Onsager's lower bound for Np²⁶⁺

The neptunium ion Np²⁶⁺ has 67 electrons and a fixed nucleus, with H = Σᵢ(−½∇ᵢ² − 93/rᵢ) + W (continuum, nonrelativistic, atomic units), where W sums 1/rᵢⱼ over 2211 pairs. Bound its lowest energy E by replacing W with a one-electron potential.

Bounds are rounded outwards (lower ones down, upper ones up). Gaps and percentages come from the printed numbers.

The Hartree–Fock determinant [Kr] 4d¹⁰ 4f¹⁴ 5s² 5p⁵ ²P° gives E ≤ −26065. Its repulsion, 8039, is a spherical Hartree energy of 8453 less X = 414 for exchange and self-interaction. Dropping W leaves hydrogenic shells with 2, 8, 18, 32 and 7 electrons, so E ≥ −93²(2/2 + 8/8 + 18/18 + 32/32 + 7/50) ≥ −35807.

Smear each electron into a unit cloud ∝ exp(−|x − xᵢ|²/s²). By Newton's theorem two clouds repel by at most 1/rᵢⱼ, and the 67 clouds minus any screening charge σ have positive Coulomb energy, a square that we drop. If σ is a sum of Gaussians with charges q and radii a,

W ≥ Σᵢu(rᵢ) − D,  u(r) = Σq erf(r/√(a² + s²))/r − 1/(√(2π)s),  D = ΣΣqq′/√(π(a² + a′²)).

The electrons are now independent, so E is at least the sum of the 67 lowest levels of −½∇² − 93/r + u, less D. One Gaussian, with q = 55.6, a = 0.17 and s = 0.048, makes u = 55.6 erf(r/√0.031204)/r − 1/(0.048√(2π)) and D = 55.6²/(0.17√(2π)) ≤ 7254.56. Sturm counts bound the levels from below, per electron: 1s² −3978.97, 2s² −751.66, 2p⁶ −746.87, 3s² −207.73, 3p⁶ −200.20, 3d¹⁰ −183.62, 4s² −86.40, 4p⁶ −81.91, 4d¹⁰ −72.34, 4f¹⁴ −56.35, 5s² −51.71, 5p⁵ −49.68, so E ≥ −19923.72 − 7254.56 ≥ −27179.

Mean radii run from 0.016 to 0.70, so let each electron take, at each r, the allowed s that makes u largest. Each row refits the parameters (the first four rows start from the later ones), and its gap is measured from −26065.

Gaussians in σ | total charge | allowed widths | E ≥ | gap | gap/X | seconds
1 | 55.6 | 0.048 | −27179 | 1114 | 2.69 | 0.5
4 | 66.9 | 0.039 | −26821 | 756 | 1.83 | 0.5
5 | 67.1 | 0.024, 0.073 | −26585 | 520 | 1.26 | 0.7
5 | 66.97 | 0.018, 0.041, 0.096 | −26525 | 460 | 1.11 | 0.8
1 | 54.7 | all | −26978 | 913 | 2.21 | 0.4
2 | 64.3 | all | −26508 | 443 | 1.07 | 0.5
3 | 65.6 | all | −26470 | 405 | 0.978 | 1
4 | 66.6 | all | −26465 | 400 | 0.966 | 2
5 | 66.9 | all | −26464 | 399 | 0.964 | 3

Of the first row's gap, more Gaussians alone remove 32%, free widths alone 18%, and both 64%.

With the single width 0.039, (q, a) = (5.5, 0.048), (14.8, 0.1), (32.6, 0.26), (14, 0.51) gives D ≤ 7976.00 and, per electron, the lower bounds 1s² −3912.63, 2s² −714.16, 2p⁶ −702.20, 3s² −201.88, 3p⁶ −192.81, 3d¹⁰ −172.41, 4s² −74.19, 4p⁶ −69.64, 4d¹⁰ −60.29, 4f¹⁴ −46.94, 5s² −39.54, 5p⁵ −37.60, so E ≥ −18844.86 − 7976.00 ≥ −26821.

The last row's (q, a) = (1.5, 0.015), (5, 0.041), (14.2, 0.1), (32.8, 0.26), (13.4, 0.52) gives D ≤ 8318.76 (the unrounded sum of self-energies near 59.8, 243, 804, 1651, 138 and cross terms near 194, 238, 213, 43.6, 741, 703, 145, 1887, 405, 853). At a few radii, with one term for each Gaussian and the smeared electron's self-energy last, adding the terms as rounded:

r | best s | u(r) | screened charge 93 − ru
0.01 | 0.011 | 83 + 130 + 159 + 142 + 29 − 36 = 507 | 87.9
0.03 | 0.017 | 47 + 110 + 153 + 141 + 29 − 23 = 457 | 79.3
0.1 | 0.036 | 15.0 + 49.5 + 116.0 + 134.5 + 28.7 − 11.1 = 332.6 | 59.7
0.3 | 0.085 | 5.0 + 16.7 + 47.3 + 96.1 + 25.9 − 4.7 = 186.3 | 37.1
1 | 0.37 | 1.50 + 5.00 + 14.20 + 32.74 + 13.04 − 1.08 = 65.40 | 27.6

Its lowest levels, beside those of the bare nucleus:

subshell | electrons | −93²/2n² | level ≥ | running sum
1s | 2 | −4325 | −3832.97 | −7665.94
2s | 2 | −1081 | −692.73 | −9051.40
2p | 6 | −1081 | −673.35 | −13091.50
3s | 2 | −481 | −195.79 | −13483.08
3p | 6 | −481 | −185.88 | −14598.36
3d | 10 | −481 | −166.82 | −16266.56
4s | 2 | −270 | −68.58 | −16403.72
4p | 6 | −270 | −63.87 | −16786.94
4d | 10 | −270 | −54.93 | −17336.24
4f | 14 | −270 | −42.50 | −17931.24
5s | 2 | −173 | −31.98 | −17995.20
5p | 5 | −173 | −29.93 | −18144.85

So E ≥ −18144.85 − 8318.76 ≥ −26464, and the gap of 399 is 1.5% of the upper bound's size and 5.0% of the repulsion. Deleting each Gaussian in turn, without refitting, costs 60, 302, 1069, 1930 and 145.

Evaluating each step in the determinant splits the gap (uncertified):

source | first row | last row
smearing | 476 | 174
square: clouds about their spherical mean | 293 | 221
square: that mean minus σ | 289 | 1
the rest: orbital relaxation, mesh and rounding | 56 | 3

The hole energy, u minus the potential of σ, stands in for exchange. Per electron:

orbital | ⟨r⟩ | s there | exchange | hole energy | ratio
1s | 0.016 | 0.013 | −32.8 | −49.7 | 1.5
2s | 0.068 | 0.028 | −13.7 | −23.8 | 1.7
2p | 0.057 | 0.025 | −13.6 | −26.4 | 1.9
3s | 0.17 | 0.054 | −7.08 | −12.8 | 1.8
3p | 0.16 | 0.051 | −6.95 | −13.5 | 1.9
3d | 0.14 | 0.046 | −6.80 | −14.3 | 2.1
4s | 0.36 | 0.10 | −3.84 | −6.94 | 1.8
4p | 0.36 | 0.10 | −3.68 | −7.04 | 1.9
4d | 0.35 | 0.098 | −3.39 | −7.05 | 2.1
4f | 0.33 | 0.092 | −3.01 | −6.99 | 2.3
5s | 0.69 | 0.22 | −1.45 | −3.28 | 2.3
5p | 0.70 | 0.23 | −1.29 | −3.22 | 2.5

Summed over the determinant's electrons, hole energies overshoot exchange by 34, 97, 126, 119 and 13 in shells n = 1, 2, 3, 4 and 5. The gap is 14 times the 5p orbital's binding energy, 28.8, far too coarse for ionization energies.